⁷⁹Y in the p1/2–g9/2 shell model with a Gaussian force, spin 1/2

⁷⁹Y is modelled as one proton and two neutrons outside an inert ⁷⁶Sr core, in the finite basis of the orbits 1p1/2 and 0g9/2 at ε = 0 and 0.9 MeV. They interact only through the force v exp(−r₁₂²/(0.8 b)²), for oscillator orbitals of length b, with v = −40, −40, 8 and 8 MeV in triplet-even, singlet-even, triplet-odd and singlet-odd states. Bound E, the lowest of the 5 levels with spin I = 1/2 and either parity.

Bounds are rounded outwards (lower ones down, upper ones up). Gaps come from the printed numbers.

Diagonal elements of the interaction V, in MeV:
p1/2–p1/2, J = 0, 1: −0.69, −1.08
p1/2–g9/2, J = 4, 5: −0.86, −0.53 (T = 0) and 0.08, −0.39 (T = 1)
g9/2–g9/2, J = 0…9: −1.48, −0.76, −0.50, −0.51, −0.24, −0.42, −0.14, −0.53, −0.08, −1.35
Between J = 0 pairs in p1/2, g9/2, V ≈ [−0.69, −0.55; −0.55, −1.48].

Average over all determinants of protons (p1/2)¹, neutrons (p1/2)². Pair counts times means of the unrounded V, isospin 0 then 1, are 1.5·(−1.078) + 1.5·(−0.686) for p1/2–p1/2. With Σε = 0, this centroid, taken without regard to spin, is −2.65.

H is the sum over 3 pairs of V + (ε₁ + ε₂)/2, whose lowest eigenvalues, with their (J, T), are at least −1.186 (0⁺, 1), −1.151 (1⁺, 0), −0.452 (9⁺, 0) and −0.408 (4⁻, 0). So E ≥ 3·(−1.186) ≥ −3.56.

Minimizing ⟨H⟩ over two-body density matrices that obey necessary conditions gives a lower bound. Coupled to good angular momentum, the matrix has 18 entries, with ⟨I²⟩ = 3/4 and ⟨T²⟩ ≥ 3/4. D, Q and G require ⟨O†O⟩ ≥ 0 for O = aa, a†a† and a†a, and T1 and T2 require ⟨O†O + OO†⟩ ≥ 0 for a†a†a† and a†a†a, in blocks labelled by the rank, parity and isospin of O. Where a row's optimum clearly violates a block not yet imposed, one is named.
conditions | blocks, largest size | E ≥ | gap | violated eigenvalue | time
D | 14, 2 | −3.333 | 23% | G(5⁻, 0): −0.022 | 10 ms
DQ | 28, 2 | −3.333 | 23% | G(5⁻, 0): −0.022 | 20 ms
DG | 38, 2 | −3.092 | 9.4% | T2(19/2⁻, 1/2): −0.0049 | 30 ms
DQG | 52, 2 | −3.092 | 9.4% | T2(19/2⁻, 1/2): −0.0049 | 40 ms
+T1 | 93, 5 | −3.092 | 9.4% | T2(19/2⁻, 1/2): −0.0049 | 70 ms
+T2 | 140, 16 | −3.017 | 5.2% | – | 0.2 s
From above, diagonalization in the better parity sector (29 states, 10 ms) gives −2.926. So −3.017 ≤ E ≤ −2.926 MeV, with the lower bound from the +T2 row, whose own certificate isn't printed. Gaps to that upper bound are shares of 1.76 MeV, the depth of V's lowest eigenvalue.

In the trial state, the DQG certificate's squares make up its gap of 0.166 MeV (D 63%, G 37%). Of its 24 G blocks, these matter most. Listed, from unrounded values, are the lowest eigenvalue at the DQ optimum, the MeV lost if the block is dropped, its squares' value in the trial state, and the main transitions in its leading square.
block | eigenvalue | loss | value | transitions
(5⁻, 0) | −0.02 | 0.072 | 0.05 | 95% g9/2→p1/2, 5% p1/2→g9/2
(5⁺, 0) | −0.01 | 0.011 | 0.01 | 100% g9/2→g9/2

The orbits' occupations (uncertified), and the number of pairs in the fullest J = 0 isotriplet:
optimum | p1/2 | g9/2 | pairs
DQ | 2.22 | 0.78 | 1.50
DQG | 2.49 | 0.51 | 1.49
+T1 | 2.49 | 0.51 | 1.49
+T2 | 2.55 | 0.45 | 1.45
diagonalization | 2.76 | 0.24 | 1.42

The lowest level of each of these spins, with the same H, has these two lower bounds and upper bound:
I | DQG | +T2 | E ≤
1/2 | −3.10 | −3.02 | −2.92
3/2 | −3.11 | −3.04 | −0.07
5/2 | −3.11 | −2.99 | 0.08
7/2 | −3.07 | −2.88 | −0.53
9/2 | −2.98 | −2.72 | −1.44
11/2 | −2.83 | −2.51 | −1.06
13/2 | −2.62 | −2.27 | 0.49
These figures can't order I = 3/2 or 5/2 against I = 1/2. Above the I = 1/2 level, I = 9/2 lies at 0.20 to 1.58, I = 11/2 lies at 0.41 to 1.96 and I = 7/2 lies at 0.04 to 2.49 MeV, and I = 13/2 lies above it too.